Casimir bounds for Cu₇ as a pair of butterflies sharing a body site

All 7 sites are Cu²⁺ (s = 1/2). H = Σ J Sᵢ·Sⱼ over 10 bonds (model values, cm⁻¹):
J = 40 on 1–4, 1–5, 2–5, 2–6, 3–6, 3–7
J = 30 on 2–4, 2–7
J = 10 on 1–2, 2–3
Bound E₀, the lowest of its 128 energies, by splitting H into solvable pieces.

Bounds are rounded outwards (lower ones down, upper ones up). Gaps, the slack and its shares come from the printed numbers.

If H is a sum of pieces, E₀ is at least the sum of their lowest eigenvalues. S(A) sums the spins on the sites A, so S(A)² = Σ s(s+1) + 2Σ Sᵢ·Sⱼ. Two such spins of sizes a and b, coupled to c (written a ⊗ b → c), have S(A)·S(B) = [c(c+1) − a(a+1) − b(b+1)]/2. Images are under (1 3)(4 7)(5 6).

Minimizing each bond, E₀ ≥ −2×10×(1/2)×(1/2 + 1) − 6×40×(1/2)×(1/2 + 1) − 2×30×(1/2)×(1/2 + 1) = −240. That would need S₂·S(1,3…7) = −6×0.75 = −4.5, below its minimum −2.

A star is a site with some of its neighbours. A linear program shares the couplings among stars:
  10 S₂·S(1,5,6,7) ≥ −10×(1/2)×(2 + 1) = −15; likewise S₂·S(3,4,5,6)
  20 S₂·S(4,5,6,7) ≥ −20×(1/2)×(2 + 1) = −30
  40 S₁·S(4,5) ≥ −40×(1/2)×(1 + 1) = −40; likewise S₃·S(6,7)
Pairs in several pieces get their full J: 20 + 10 = 30 on 2–4; 20 + 2×10 = 40 on 2–5 (and pairs equivalent by symmetry). So E₀ ≥ −2×15 − 30 − 2×40 = −140. No weights do better: ⟨Sᵢ·Sⱼ⟩ = −0.25 on 1–2, 2–3, 2–4, 2–7; −0.5 on 1–4, 1–5, 2–5, 2–6, 3–6, 3–7 obeys all such inequalities at this energy. But it makes S(1,2,5)² = 2.25 + 2×(−0.25 − 2×0.5) = −0.25, below its minimum 0.75.

Adding triangles:
  15 S₂·S(4,5,6,7) ≥ −15×(1/2)×(2 + 1) = −22.5
  10 S₂·S(4,5,6) ≥ −10×(1/2)×(3/2 + 1) = −12.5; likewise S₂·S(5,6,7)
  35 S₁·S(4,5) ≥ −35×(1/2)×(1 + 1) = −35; likewise S₃·S(6,7)
  2.5 S(1,2,4)² ≥ 2.5×(1/2)×(3/2) = 1.875; likewise S(2,3,7)²
  2.5 S(1,2,5)² ≥ 2.5×(1/2)×(3/2) = 1.875; likewise S(2,3,6)²
Pairs in several pieces get their full J: 2×5 = 10 on 1–2; 35 + 5 = 40 on 1–4, 1–5; 15 + 10 + 5 = 30 on 2–4; 15 + 2×10 + 5 = 40 on 2–5 (and pairs equivalent by symmetry). Subtract the squares' s(s+1) terms, 30×0.75 = 22.5. So E₀ ≥ −22.5 − 2×12.5 − 2×35 + 2×1.875 + 2×1.875 − 22.5 = −132.5. Bicliques such as S(1,2)·S(4,5) gain nothing.

S(A)², S(B)² and S(A)·S(B) commute, so mixed pieces are solvable too, bonded or not:
  5 S(1,2,4,5,6)² ≥ 5×(1/2)×(3/2) = 3.75; likewise S(2,3,5,6,7)²
  20 S₂·S(4,5,6,7) ≥ −20×(1/2)×(2 + 1) = −30
  −10 S₅·S(3,6,7) + 5 S(3,6,7)² is least at 1/2 ⊗ 1/2 → 1: −10×0.25 + 5×0.75 = 1.25 [2 images]
  10 S(1,4,5)² ≥ 10×(1/2)×(3/2) = 7.5; likewise S(3,6,7)²
  −40 S₄·S₅ ≥ −40×(1/2)×(1/2) = −10; likewise S₆·S₇
Pairs in several pieces get their full J: 20 + 2×10 = 40 on 1–4, 1–5, 2–5; 10 − 10 = 0 on 1–6, 4–6; 20 + 10 = 30 on 2–4; 20 + 2×10 − 40 = 0 on 4–5; 2×10 − 2×10 = 0 on 5–6 (and pairs equivalent by symmetry). Subtract the squares' s(s+1) terms, 140×0.75 = 105. So E₀ ≥ 2×3.75 − 30 + 2×1.25 + 2×7.5 − 2×10 − 105 = −130.

Any state's mean energy bounds E₀ from above. A collinear state with 4, 5, 6, 7 down frustrates 1–2, 2–3 and gives −6×10 − 2×7.5 + 2×2.5 = −70. In a coupled state Sᵢ acts as gᵢS(A) (projection theorem), with g = 1 at first. Joining A to B adds the energy K times the product S(A)·S(B), where K = Σ J gᵢgⱼ over the bonds between them:
  Align S(4,5) to 1: g = 1/2.
  Align S(6,7) to 1: g = 1/2.
  S₃ with S(6,7), 1/2 ⊗ 1 → 1/2: product (0.75 − 0.75 − 2)/2 = −1, K = 2×40×(1/2) = 40, energy −40; g scales by (0.75 − 1)/0.75 = −1/3 and 4/3.
  S₁ with S(4,5), 1/2 ⊗ 1 → 1/2: product (0.75 − 0.75 − 2)/2 = −1, K = 2×40×(1/2) = 40, energy −40; g scales by (0.75 − 1)/0.75 = −1/3 and 4/3.
  S(1,4,5) with S(3,6,7), 1/2 ⊗ 1/2 → 1: product (2 − 0.75 − 0.75)/2 = 0.25, K = 0, energy 0; g scales by 1/2 and 1/2.
  S(1,3…7) with S₂, 1 ⊗ 1/2 → 1/2: product (0.75 − 2 − 0.75)/2 = −1, K = 2×10×(−1/6) + 2×30×(1/3) + 2×40×(1/3) = 130/3, energy −130/3.
So E₀ ≤ −2×40 − 130/3 = −370/3, with S = 1/2.

method | certified E₀ | relative gap to −124.560
10 bonds | ≥ −240.00 | 93%
+ 69 stars | ≥ −140.00 | 12%
+ 4 triangles | ≥ −132.50 | 6.4%
+ 2 bicliques | ≥ −132.50 | 6.4%
9 pieces as above | ≥ −130.00 | 4.4%
SDP, ⟨O†O⟩ ≥ 0 for O linear in the spins (12 moments, <0.1 s) | ≥ −210.01 | 69%
SDP, O quadratic (69 moments, <0.1 s) | ≥ −124.581 | 0.017%
collinear | ≤ −70.00 | 44%
coupled | ≤ −123.33 | 0.99%
diagonalization (blocks ≤ 14, <0.1 s) | −124.561 to −124.560 | 0

Uncertified ⟨Sᵢ·Sⱼ⟩, averaged over images, in the ground state (coupled state in brackets): 0.194 (0.167) on 1–2, −0.530 (−0.500) on 1–4, −0.459 (−0.500) on 1–5, −0.311 (−0.333) on 2–4, −0.383 (−0.333) on 2–5. The last split's slack, −124.56 + 130 = 5.44, divides among its pieces by how far their means in that state (from unrounded correlations) exceed their minima:
piece | mean | minimum | share with images
20 S₂·S(4,5,6,7) | −27.74 | −30 | 42%
5 S(1,2,4,5,6)² | 4.51 | 3.75 | 28%
−10 S₅·S(3,6,7) + 5 S(3,6,7)² | 1.82 | 1.25 | 21%
10 S(1,4,5)² | 7.66 | 7.5 | 6%
−40 S₄·S₅ | −9.906 | −10 | 3%

Diagonalization finds S = 1/2 for the ground state. It puts other total spins, led by 3/2, above −79.64, so at least 44.92 cm⁻¹ higher.